Lowest level of a bridge between two quantum wells with 250 meV barriers

In this cross-section the outer rectangles reach to infinity. The inner columns are 4, 5 and 5 nm wide, and the inner row is 5 nm high.

  1   [2]   3   [4]   5
  6   [7]  [8]  [9]  10
 11  [12]  13  [14]  15

Brackets mark the well material, with V = 0 and effective mass m = 0.045. Elsewhere V = 250 meV and m = 0.08. Bound the lowest level E of −∇·c∇ + V in the plane, where c = (38.1/m) meV·nm², and its binding energy below the continuum of the quantum wells. Where is the coarse lower bound's slack?

Bounds, including those on the binding energy, are rounded outwards (lower ones down, upper ones up). Gaps and binding energies come from the printed bounds.

In meV and nm, c = 846.7 in the well and 476.3 outside. Motion along any one column or row costs at least that line's one-dimensional lowest level ε.

line | well widths | ε ≥
column 1, 6, 11 | no well | 250
column 2, 7, 12 | unbounded | 0
column 3, 8, 13 | 5 nm | 86.6
column 4, 9, 14 | unbounded | 0
column 5, 10, 15 | no well | 250
row 1, 2, 3, 4, 5 | 4 nm and 5 nm | 86.2
row 6, 7, 8, 9, 10 | 14 nm | 23.4
row 11, 12, 13, 14, 15 | 4 nm and 5 nm | 86.2

The outermost lines put the continuum's edge between 86.214 and 86.215. With ε as the potential along the other axis, and the smaller c throughout, the adiabatic bound is E ≥ 52.3 by columns and 60.3 by rows. Hard walls around a 5 nm strip give E ≤ 846.7×π²/25 ≤ 334.3, too high to show binding.

Hersch's method gives each shared border its own number p, and adds p∫ψ² over that border to the energy on one side and −p∫ψ² on the other, which changes nothing in total. Each rectangle then separates into intervals with these Robin coefficients at their ends (c∂ψ/∂n + pψ = 0), and E is at least the lowest rectangle's level. The table gives each interval's two coefficients and its ground state, with rounded constants and coordinates measured within the rectangle, and adds up the exact levels, each rounded down.

rectangle | x ends: ground state | y ends: ground state | level ≥
1 | (open, −285): exp(0.598x) | (−50, open): exp(−0.105y) | 250 − 170.6 − 5.3 = 74.1
2 | (285, 160): cos(0.329x − 0.80) | (−135, open): exp(−0.159y) | 91.8 − 21.6 = 70.2
3 | (−160, −205): cosh(0.476x − 0.88) | (−185, open): exp(−0.388y) | 250 − 107.8 − 71.9 = 70.3
4 | (205, 290): cos(0.304x − 0.67) | (−80, open): exp(−0.0945y) | 78.0 − 7.6 = 70.4
5 | (−290, open): exp(−0.609x) | (−30, open): exp(−0.0630y) | 250 − 176.6 − 1.9 = 71.5
6 | (open, −305): exp(0.640x) | (50, 50): cos(0.196y − 0.49) | 250 − 195.4 + 18.3 = 72.9
7 | (305, −70): sin(0.169x + 0.44) | (135, 135): cos(0.237y − 0.59) | 24.2 + 47.5 = 71.7
8 | (70, −15): cos(0.102x − 0.68) | (185, 185): cos(0.271y − 0.68) | 8.7 + 62.2 = 70.9
9 | (15, 300): sin(0.219(5−x) + 0.55) | (80, 80): cos(0.187y − 0.47) | 40.7 + 29.6 = 70.3
10 | (−300, open): exp(−0.630x) | (30, 30): cos(0.155y − 0.39) | 250 − 189.0 + 11.3 = 72.3
11 | (open, −285): exp(0.598x) | (open, −50): exp(0.105y) | 250 − 170.6 − 5.3 = 74.1
12 | (285, 160): cos(0.329x − 0.80) | (open, −135): exp(0.159y) | 91.8 − 21.6 = 70.2
13 | (−160, −205): cosh(0.476x − 0.88) | (open, −185): exp(0.388y) | 250 − 107.8 − 71.9 = 70.3
14 | (205, 290): cos(0.304x − 0.67) | (open, −80): exp(0.0945y) | 78.0 − 7.6 = 70.4
15 | (−290, open): exp(−0.609x) | (open, −30): exp(0.0630y) | 250 − 176.6 − 1.9 = 71.5

Hence E ≥ 70.2, set by rectangles 2 and 12. Subdividing tightens this. Each row below uses the optimal p on its grid for the lower bound, and Rayleigh–Ritz with piecewise biquadratic functions for the upper one. Those end in exponential tails.

parts per inner side | per open side | numbers p | lower | upper | gap/binding | time
1 | 1 | 22 | 70.78 | 78.65 | 62% | 8 ms
2 | 2 | 104 | 72.88 | 74.16 | 10% | 20 ms
4 | 4 | 448 | 73.37 | 73.65 | 2.2% | 50 ms
8 | 8 | 1856 | 73.523 | 73.585 | 0.49% | 0.2 s
16 | 17 | 8068 | 73.564 | 73.580 | 0.13% | 1.2 s

It binds by 12.634 to 12.651 meV (the table divides by the first), where the adiabatic bound allows 26.0 and the certificate 16.1.

With undivided rectangles, the best p makes all 15 levels equal, and their Lagrange multipliers act as probabilities. On the best trial state the 15 inequalities have a total slack of 73.580 − 70.78 ≈ 2.8. The shares, uncertified, are:

rectangle | multiplier | trial probability | slack
9 | 18.5% | 20.7% | 6.3%
8 | 20.9% | 19.4% | 5.9%
4, 14 (each) | 16.4% | 15.3% | 8.6%
7 | 7.5% | 7.8% | 3.2%
3, 13 (each) | 3.9% | 4.4% | 29.5%
2, 12 (each) | 3.6% | 3.6% | 3.7%
10 | 1.1% | 1.4% | 0.1%
5, 15 (each) | 1.4% | 1.3% | 0.3%
6 | 0.5% | 0.6% | <0.1%
the other two together | 0.9% | 0.8% | 0.3%
sum as rounded | 100.0% | 99.9% | 100.0%